Two electrons on a ring with a barrier

Two electrons (ħ = m = 1) move in the continuum on a ring of circumference 12, with −6 ≤ x ≤ 6, in the potential v(x) = 0.5χ[−0.5, 0.5], where χ is 1 on its interval and 0 elsewhere. They have the softened Coulomb repulsion w(r) = 2/√(r² + 0.25) along the chord r = (12/π)|sin(πΔx/12)|. E is the lowest singlet without flux. What does a flux Φ of half a quantum do?

Bounds, including those on w and one-electron levels, are rounded outwards (lower ones down, upper ones up). Tabulated gaps come from the printed numbers.

The lowest one-electron levels are:
Φ | orbital | free wavenumber | energy to first order in v | certified at least
0 | 1 | 0 | 0 + 0.042 | 0.021
0 | 2, 3 | ±(1/6)π | 0.137 + 0.042 ± 0.040 | 0.138, 0.208
0 | 4, 5 | ±(1/3)π | 0.548 + 0.042 ± 0.034 | 0.554, 0.628
½ | 1, 2 | ±(1/12)π | 0.034 + 0.042 ± 0.041 | 0.034, 0.088
Dropping w gives E ≥ 2 × 0.021 = 0.042, and w ≥ w(12/π) ≥ 0.519 raises that to 0.561.

A preliminary trial state gives E ≤ 0.73. Bazley's inequality w ≥ P[P(w + c)⁻¹P]⁻¹P − c holds for any projection P and shift c > 0. If P keeps the orbital products with energy under the cutoff 0.73 + c, all others stay at or above 0.73, and a finite matrix gives the bound. For the orbitals (1,1) alone, ⟨w⟩ ≈ 1.240 would become 1/0.6036 − 0.7 ≈ 0.957 at c = 0.7. The cutoff 1.43 keeps 18 singlets and gives 0.729. The best trial state's main configurations in the first eight orbitals have these uncertified weights.
orbitals | energy | in that matrix's lowest state | in the best trial state
(1,1) | 2 × 0.021 = 0.042 | 0.5832 | 0.5831
(2,2) | 2 × 0.138 = 0.276 | 0.2568 | 0.2569
(1,3) | 0.021 + 0.208 = 0.229 | 0.1015 | 0.1015
(3,3) | 2 × 0.208 = 0.416 | 0.0559 | 0.0559
(1,5) | 0.021 + 0.628 = 0.649 | 0.0009 | 0.0009
(3,5) | 0.208 + 0.628 = 0.836 | 0.0008 | 0.0008
(4,4) | 2 × 0.554 = 1.108 | 0.0004 | 0.0005
all others | – | 0.0005 | 0.0004

Rayleigh–Ritz gives upper bounds, and gaps are relative to w's effect, 0.688.
c | cutoff | states | lower | upper | gap | time
0.7 | 1.43 | 18 | 0.729649 | 0.729667 | 0.0026% | 40 ms
3 | 3.73 | 48 | 0.7296554 | 0.7296601 | 0.00068% | 40 ms
10 | 10.73 | 127 | 0.7296563 | 0.7296591 | 0.00041% | 50 ms
So 0.7296563 ≤ E ≤ 0.7296591. Even without w, the enclosures of the orbital energies would leave a gap of 1.6×10⁻⁶. The trial state has ⟨w⟩ ≈ 0.585 and largest natural occupations 1.321, 0.514, 0.163, 0.001.

The same method encloses the other states.
state | bound without w | main orbitals and weight | lower | upper | minus E
lowest triplet at Φ = 0 | 0.159 | (1,2), 94% | 0.7636210 | 0.7636242 | [0.0339619, 0.0339679]
lowest singlet at Φ = ½ | 0.068 | (1,1), 39% | 0.7628934 | 0.7628950 | [0.0332343, 0.0332387]
lowest triplet at Φ = ½ | 0.122 | (1,2), 95% | 0.7304964 | 0.7305009 | [0.0008373, 0.0008446]
The flux raises the ground state by between 0.0008373 and 0.0008446. The ground state is a singlet at Φ = 0 and a triplet at Φ = ½.

Other repulsions give:
w | ground state at Φ = 0 | at Φ = ½ | shift
0.2/√(r² + 0.25) | singlet [0.14821, 0.14822] | singlet [0.18431, 0.18432] | [0.03609, 0.03611]
0.5/√(r² + 0.25) | singlet [0.26628, 0.26629] | triplet [0.28211, 0.28213] | [0.01582, 0.01585]
1/√(r² + 0.25) | singlet [0.43006, 0.43007] | triplet [0.43493, 0.43494] | [0.00486, 0.00488]
3/√(r² + 0.25) | singlet [1.01844, 1.01845] | triplet [1.01864, 1.01866] | [0.00019, 0.00022]